A four-state model of the C3–C4 π bond order in [OCHCHCHCHCHO]⁻, bounded by hand

C₅H₅O₂⁻ is the planar all-trans zigzag O–CH–CH–CH–CH–CH–O, numbered 1 to 7 in that order. Its chain bonds lie in the yz plane at ±30° to +y, with the even atoms towards +z, and all its angles are 120°. Its bonds, and their symmetric copies, are O1–C2 = 1.25, C2–C3 = 1.43, C3–C4 = 1.41 and C–H = 1.09 Å. Take the Coulomb Hamiltonian Ĥ of 8 π electrons (44 more are frozen) in 7 orbitals: π₁² π₂² π₃² π₄² of Hartree–Fock (RHF) in cc-pVDZ, and the 3 virtual π combinations closest to the STO-3G space. A is the C3–C4 π bond order, ½(u†v + v†u) summed over spin, for their atomic p_x orbitals u and v, averaged over its C₂v images. Atomic orbitals are the valence STO-3G functions, projected on the active orbitals and Löwdin-orthogonalized.

Keep only the RHF determinant Φ and the normalized parts π₄² → π₅² of ĤΦ, π₃ → π₅ of AΦ and π₃² → π₅² of ĤΦ. In that order, rounding defines a finite model. With rows separated by semicolons, the energy above Φ's, in 0.01 Eh, is
H = [0, 5, 0, 6; 5, 54, 8, 8; 0, 8, 42, 0; 6, 8, 0, 77],
and A = 0.6524 + 0.01B, with
B = [0, 0, 10, 0; 0, −18, 0, 0; 10, 0, −34, 10; 0, 0, 10, −67].
Enclose ⟨B⟩ in the lowest eigenvector ψ of H, whose eigenvalue is E₀. Bounds are rounded outwards.

The bounds on s² and 2sΔ, and the second proof's energy U, are rounded up before they are used. Widths and the percentage come from the printed numbers.

Without its first row and column, H has Gershgorin discs that start at 54 − 8 − 8 = 38, 42 − 8 = 34 and 77 − 8 = 69. By interlacing, its second eigenvalue is at least β = 34. The discs of B give −77 ≤ B ≤ 10. A trial vector with mean energy U and variance σ² is within an angle of ψ whose sine s obeys s² ≤ σ²/(σ² + (β − U)²). If B has mean b and variance Δ² in it, splitting ψ along and across it gives b − 2sΔ − s²(b + 77) ≤ ⟨B⟩ ≤ b + 2sΔ + s²(10 − b).

Φ itself has U = b = 0, σ² = 5² + 6² = 61 and Δ² = 10² = 100. So s² ≤ 61/(61 + 34²) ≈ 0.0502, 2sΔ ≤ 4.49, and ⟨B⟩ lies in [−9, 5].

First-order perturbation theory gives (1, −5/54, 0/42, −6/77), and 20 times that rounds to v = (20, −2, 0, −2). Then v·v = 408, Hv = (−22, −24, −16, −50) and Bv = (0, 36, 180, 134), so U = −292/408 ≈ −0.71569, σ² = 3816/408 − U² ≈ 8.8407, b = −340/408 ≈ −0.833 and Δ² = 51652/408 − b² ≈ 125.9. So s² ≤ 8.8407/(8.8407 + 34.716²) ≈ 0.00729, 2sΔ ≤ 1.92, and ⟨B⟩ lies in [−3.4, 1.2].

Correcting each entry but the first by its residual over H_ii − U gives (20, −2 + 25.4/54.7, 16/42.7, −2 + 51.4/77.7), and 5 times that rounds to v = (100, −8, 2, −7). Then v·v = 10117, Hv = (−82, 28, 20, −3) and Bv = (20, 144, 862, 489), so U = −8363/10117 ≈ −0.8266284, σ² = 7917/10117 − U² ≈ 0.099230, b = −851/10117 ≈ −0.084 and Δ² = 1003301/10117 − b² ≈ 99.16. So s² ≤ 0.099230/(0.099230 + 34.827²) ≈ 8.19×10⁻⁵, 2sΔ ≤ 0.181, and ⟨B⟩ lies in [−0.28, 0.10].

A second proof needs no gap. If H + λB − L is positive, its mean in ψ gives λ⟨B⟩ ≥ L − E₀ ≥ L − U, with U = −0.8266 from the last v. Each L is just under the lowest eigenvalue of H + λB, found numerically, at the best of 12 round λ of each sign. For λ = 0.02 and L = −0.8325 that matrix is [0.8325, 5, 0.2, 6; 5, 54.4725, 8, 8; 0.2, 8, 42.1525, 0.2; 6, 8, 0.2, 76.4925]. Eliminating from the last row up, exactly but shown rounded, leaves [0.36187, 4.37249, 0.18431; 4.37249, 53.63582, 7.97908; 0.18431, 7.97908, 42.15198], then [0.36106, 4.3376; 4.3376, 52.12543], and finally 0.36106 − 4.3376²/52.12543 ≈ 0.0001. All pivots are positive, so ⟨B⟩ ≥ (−0.8325 + 0.8266)/0.02 = −0.295.

For λ = −0.02 and L = −0.8262 that matrix is [0.8262, 5, −0.2, 6; 5, 55.1862, 8, 8; −0.2, 8, 43.5062, −0.2; 6, 8, −0.2, 79.1662]. Eliminating from the last row up, exactly but shown rounded, leaves [0.37146, 4.39368, −0.18484; 4.39368, 54.37777, 8.02021; −0.18484, 8.02021, 43.50569], then [0.37068, 4.42776; 4.42776, 52.89926], and finally 0.37068 − 4.42776²/52.89926 ≈ 6×10⁻⁵. All pivots are positive, so ⟨B⟩ ≤ (−0.8262 + 0.8266)/(−0.02) = −0.02.

The second proof's interval is 1.4 times narrower than the first proof's best. Together they put ⟨B⟩ in [−0.28, −0.02], and this model's ⟨A⟩ in [0.6496, 0.6522]. Diagonalization (uncertified) gives E₀ = −0.8284, a second eigenvalue of 37.7 against β = 34, and ⟨B⟩ = −0.156, of whose size the width is 167%. With all ¹A₁ states of these orbitals, ⟨A⟩ would be 0.637; the bounds cover neither the truncation nor the rounding.